²⁰Ne in the d5/2–s1/2 shell model with a Gaussian force, spin 0

²⁰Ne is modelled as two protons and two neutrons outside an inert ¹⁶O core, in the finite basis of the orbits 0d5/2 and 1s1/2 at ε = 0 and 0.9 MeV. They interact only through the force v exp(−r₁₂²/(0.6 b)²), for oscillator orbitals of length b, with v = −60, −60, 0 and 0 MeV in triplet-even, singlet-even, triplet-odd and singlet-odd states. Bound E, the lowest of the 10 levels with spin I = 0.

Bounds are rounded outwards (lower ones down, upper ones up). Gaps come from the printed numbers.

Diagonal elements of the interaction V, in MeV:
d5/2–d5/2, J = 0…5: −2.05, −1.14, −0.54, −0.73, −0.27, −1.36
d5/2–s1/2, J = 2, 3: −0.48, −1.19 (T = 0) and −0.72, 0 (T = 1)
s1/2–s1/2, J = 0, 1: −1.68, −1.68
Between J = 0 pairs in d5/2, s1/2, V ≈ [−2.05, −0.66; −0.66, −1.68].

Average over all determinants of protons (d5/2)², neutrons (d5/2)². Pair counts times means of the unrounded V, isospin 0 then 1, are (7/3)·(−1.120) + (11/3)·(−0.481) for d5/2–d5/2. With Σε = 0, this centroid, taken without regard to spin, is −4.38.

H is the sum over 6 pairs of V + (ε₁ + ε₂)/3, whose lowest eigenvalues, with their (J, T), are at least −2.388 (0, 1), −1.565 (1, 0), −1.418 (3, 0) and −1.363 (5, 0). So E ≥ 6·(−2.388) ≥ −14.33. By Yang's bound one pair state holds at most 4·14/(2·16) = 7/4 pairs, so filling the multiplets gives E ≥ (21/4)·(−2.388) + (3/4)·(−1.565) ≥ −13.72.

Minimizing ⟨H⟩ over two-body density matrices that obey necessary conditions gives a lower bound. Coupled to good angular momentum, the matrix has 16 entries, with ⟨I²⟩ = 0. D, Q and G require ⟨O†O⟩ ≥ 0 for O = aa, a†a† and a†a, and T1 and T2 require ⟨O†O + OO†⟩ ≥ 0 for a†a†a† and a†a†a, in blocks labelled by the rank and isospin of O. Where a row's optimum clearly violates a block not yet imposed, one is named.
conditions | blocks, largest size | E ≥ | gap | violated eigenvalue | time
D | 8, 2 | −12.31 | 59% | G(1, 0): −0.42 | 10 ms
DQ | 16, 2 | −12.31 | 59% | G(1, 0): −0.42 | 20 ms
DG | 20, 3 | −10.20 | 16% | T2(3/2, 1/2): −0.053 | 40 ms
DQG | 28, 3 | −10.20 | 16% | T2(3/2, 1/2): −0.053 | 40 ms
+T1 | 40, 6 | −10.20 | 16% | T2(3/2, 1/2): −0.053 | 60 ms
+T2 | 55, 18 | −9.59 | 4.2% | – | 0.1 s
From above, diagonalization (110 states, 30 ms) gives −9.38. So −9.59 ≤ E ≤ −9.38 MeV, with the lower bound from the +T2 row, whose own certificate isn't printed. Gaps to that upper bound are shares of 5.00 MeV, the trial state's gain below the centroid.

In the trial state, the DQG certificate's squares make up its gap of 0.82 MeV (G 58%, D 42%). Of its 12 G blocks, these matter most. Listed, from unrounded values, are the lowest eigenvalue at the DQ optimum, the MeV lost if the block is dropped, its squares' value in the trial state, and the main transitions in its leading square (where that is well determined).
block | eigenvalue | loss | value | transitions
(2, 0) | −0.31 | 0.35 | 0.11 | 52% s1/2→d5/2, 48% d5/2→s1/2
(5, 0) | −0.21 | 0.17 | 0.21 | 100% d5/2→d5/2
(1, 0) | −0.42 | 0.091 | 0.03 | –
(3, 0) | −0.31 | 0.085 | 0.09 | 46% d5/2→d5/2, 28% s1/2→d5/2, 26% d5/2→s1/2
(0, 1) | 0.11 | 0.085 | 0.03 | 87% d5/2→d5/2, 13% s1/2→s1/2

The orbits' occupations (uncertified), and the number of pairs in the fullest J = 0 isotriplet:
optimum | d5/2 | s1/2 | pairs
DQ | 3.17 | 0.83 | 4.11
DQG | 3.07 | 0.93 | 2.24
+T1 | 3.07 | 0.93 | 2.24
+T2 | 3.34 | 0.66 | 1.97
diagonalization | 3.42 | 0.58 | 1.97

With ⟨H⟩ ≤ −9.38 added, the last rung proves that the lowest state has, on average, 2.64 to 3.82 nucleons in d5/2 and 0.18 to 1.36 in s1/2. So d5/2 holds at least 0.18 fewer than the 4 of simple filling.